A particle in a polyiamond of 32 triangles

·· ·· ·· ·· ▲A ▼B ·· ·· ·· ·· ··
·· ·· ·· ▲C ▼D ▲E ▼F ▲G ▼H ▲I ··
·· ·· ▲J ▼K ▲L ▼M ▲N ▼O ▲P ▼Q ▲R
▼S ▲T ▼U ▲V ▼W ▲X ▼Y ▲Z ▼a ▲b ··
·· ·· ·· ▼c ▲d ▼e ▲f ·· ·· ·· ··

These equilateral triangles of side 1 are joined along their common edges. Bound the lowest eigenvalue λ₁ of the continuum −∇² with hard walls. Which corners limit the accuracy?

Bounds are rounded outwards (lower ones down, upper ones up), and the tabulated levels μ are rounded down. Gaps come from the printed bounds.

The area is 8√3, so Faber–Krahn gives λ₁ ≥ 1.311. Along the three lattice directions, chord lengths ℓ are at most (5, 4, 4) in K, L, M, N, W, X and Y; (4, 4, 4) in C, D and E; (5, 4, 3) in J, O, U, V and Z. Each chord costs at least π²/ℓ², |∇ψ|² is 2/3 of the three squared derivatives' sum, and no triangle, listed or not, has a smaller Σ1/ℓ² than the first, so λ₁ ≥ (2π²/3)(1/25 + 1/16 + 1/16) ≥ 1.085.

Crouzeix–Raviart functions are linear on each triangle and match only at edge midpoints. Their lowest level μ obeys μu = 16u − 4s, where s sums u over the other edges of an edge's two triangles. By Collatz–Wielandt, the largest s/u for any positive u on the 38 inner edges bounds μ from below:

edge | u | s | s/u ≤
AB | 7 | 23 | 3.286
AD | 23 | 7 + 29 + 45 = 81 | 3.522
CD | 29 | 23 + 35 + 45 = 103 | 3.552
CK | 35 | 29 + 34 + 62 = 125 | 3.572
DE | 45 | 23 + 29 + 41 + 69 = 162 | 3.600
EF | 41 | 45 + 69 + 34 = 148 | 3.610
EM | 69 | 45 + 41 + 80 + 83 = 249 | 3.609
FG | 34 | 41 + 28 + 54 = 123 | 3.618
GH | 28 | 34 + 54 + 13 = 101 | 3.608
GO | 54 | 34 + 28 + 75 + 57 = 194 | 3.593
HI | 13 | 28 + 18 = 46 | 3.539
IQ | 18 | 13 + 36 + 15 = 64 | 3.556
JK | 34 | 35 + 25 + 62 = 122 | 3.589
JU | 25 | 34 + 19 + 37 = 90 | 3.600
KL | 62 | 35 + 34 + 80 + 75 = 224 | 3.613
LM | 80 | 69 + 62 + 75 + 83 = 289 | 3.613
LW | 75 | 62 + 80 + 59 + 70 = 271 | 3.614
MN | 83 | 69 + 80 + 75 + 76 = 300 | 3.615
NO | 75 | 54 + 83 + 76 + 57 = 270 | 3.600
NY | 76 | 83 + 75 + 68 + 49 = 275 | 3.619
OP | 57 | 54 + 75 + 36 + 40 = 205 | 3.597
PQ | 36 | 18 + 57 + 40 + 15 = 130 | 3.612
Pa | 40 | 57 + 36 + 31 + 20 = 144 | 3.600
QR | 15 | 18 + 36 = 54 | 3.600
ST | 6 | 19 | 3.167
TU | 19 | 25 + 6 + 37 = 68 | 3.579
UV | 37 | 25 + 19 + 59 + 31 = 134 | 3.622
VW | 59 | 75 + 37 + 31 + 70 = 213 | 3.611
Vc | 31 | 37 + 59 + 16 = 112 | 3.613
WX | 70 | 75 + 59 + 68 + 51 = 253 | 3.615
XY | 68 | 76 + 70 + 51 + 49 = 246 | 3.618
Xe | 51 | 70 + 68 + 25 + 21 = 184 | 3.608
YZ | 49 | 76 + 68 + 31 = 175 | 3.572
Za | 31 | 40 + 49 + 20 = 109 | 3.517
ab | 20 | 40 + 31 = 71 | 3.550
cd | 16 | 31 + 25 = 56 | 3.500
de | 25 | 51 + 16 + 21 = 88 | 3.520
ef | 21 | 51 + 25 = 76 | 3.620

So μ ≥ 16 − 4×134/37 = 56/37, from UV. Liu's bound 1/λ₁ ≤ 1/μ + (0.1893h)² allows for what such functions miss on triangles of side h. With h = 1 it gives λ₁ ≥ 1.435. From above, take a continuous piecewise linear ψ with these values on the lattice with h = 1/2, where dots lie on the wall:

                     ·   ·   ·
                   ·   1   ·
                 ·   3   ·   ·   ·   ·   ·
               ·   7   9   9   8   6   4   ·
             ·   8  14  17  16  13   9   4   ·
           ·   8  15  19  20  17  13   7   2   ·
 ·   ·   ·   6  13  18  19  17  13   8   ·   ·   ·
   ·   0   3   8  13  16  13   9   6   3   ·
     ·   ·   ·   7  10   9   ·   ·   ·   ·   ·
               ·   4   5   3   ·
                 ·   ·   ·   ·   ·

With Σψ² = 5454 and Σψψ′ = 14490 over neighbouring pairs, λ₁ ≤ 32(16362 − 14490)/(16362 + 14490) ≤ 1.942. On finer meshes, the same two methods give:

h | edges | μ | lower | upper | gap/upper | time
1/2 | 172 | 1.711 | 1.685 | 1.930 | 13% | 20 ms
1/4 | 728 | 1.763 | 1.756 | 1.845 | 4.8% | 40 ms
1/8 | 2992 | 1.784 | 1.782 | 1.817 | 1.9% | 0.1 s
1/16 | 12128 | 1.7929 | 1.792 | 1.806 | 0.78% | 1.1 s (also bounding λ₂ to λ₅)

The finest mesh also proves λ₂ ≥ ρ = 3.54. For a normalized trial state u of energy Λ < ρ and a field σ with div σ = −Λu, let η² = ∫|σ − ∇u|². Lehmann–Goerisch gives 1/λ₁ ≤ 1/Λ + ρη²/(Λ²(ρ − Λ)).

degree | triangles | η² | lower | upper Λ | gap/upper | time
2 | 128 | 0.025 | 1.767 | 1.817 | 2.8% | 30 ms
4 | 128 | 0.0064 | 1.790 | 1.8032 | 0.73% | 40 ms
2 | 236, graded | 0.0034 | 1.7952 | 1.80213 | 0.38% | 30 ms
4 | 344, graded | 2.98×10⁻⁵ | 1.799138 | 1.799199 | 0.0034% | 80 ms

At a corner of angle θ, ψ grows as r to the power 180°/θ. With degree 4 and no grading, the small triangles that touch singular corners hold these shares of η²:

corner shared by | angle | exponent | share
XYZef | 300° | 3/5 | 55.0%
ABDEF | 300° | 3/5 | 21.6%
PQRab | 300° | 3/5 | 18.7%
TUVc | 240° | 3/4 | 3.3%
JSTU | 240° | 3/4 | 0.9%
the other four together | – | – | 0.1%

The rest of the mesh holds 0.4%.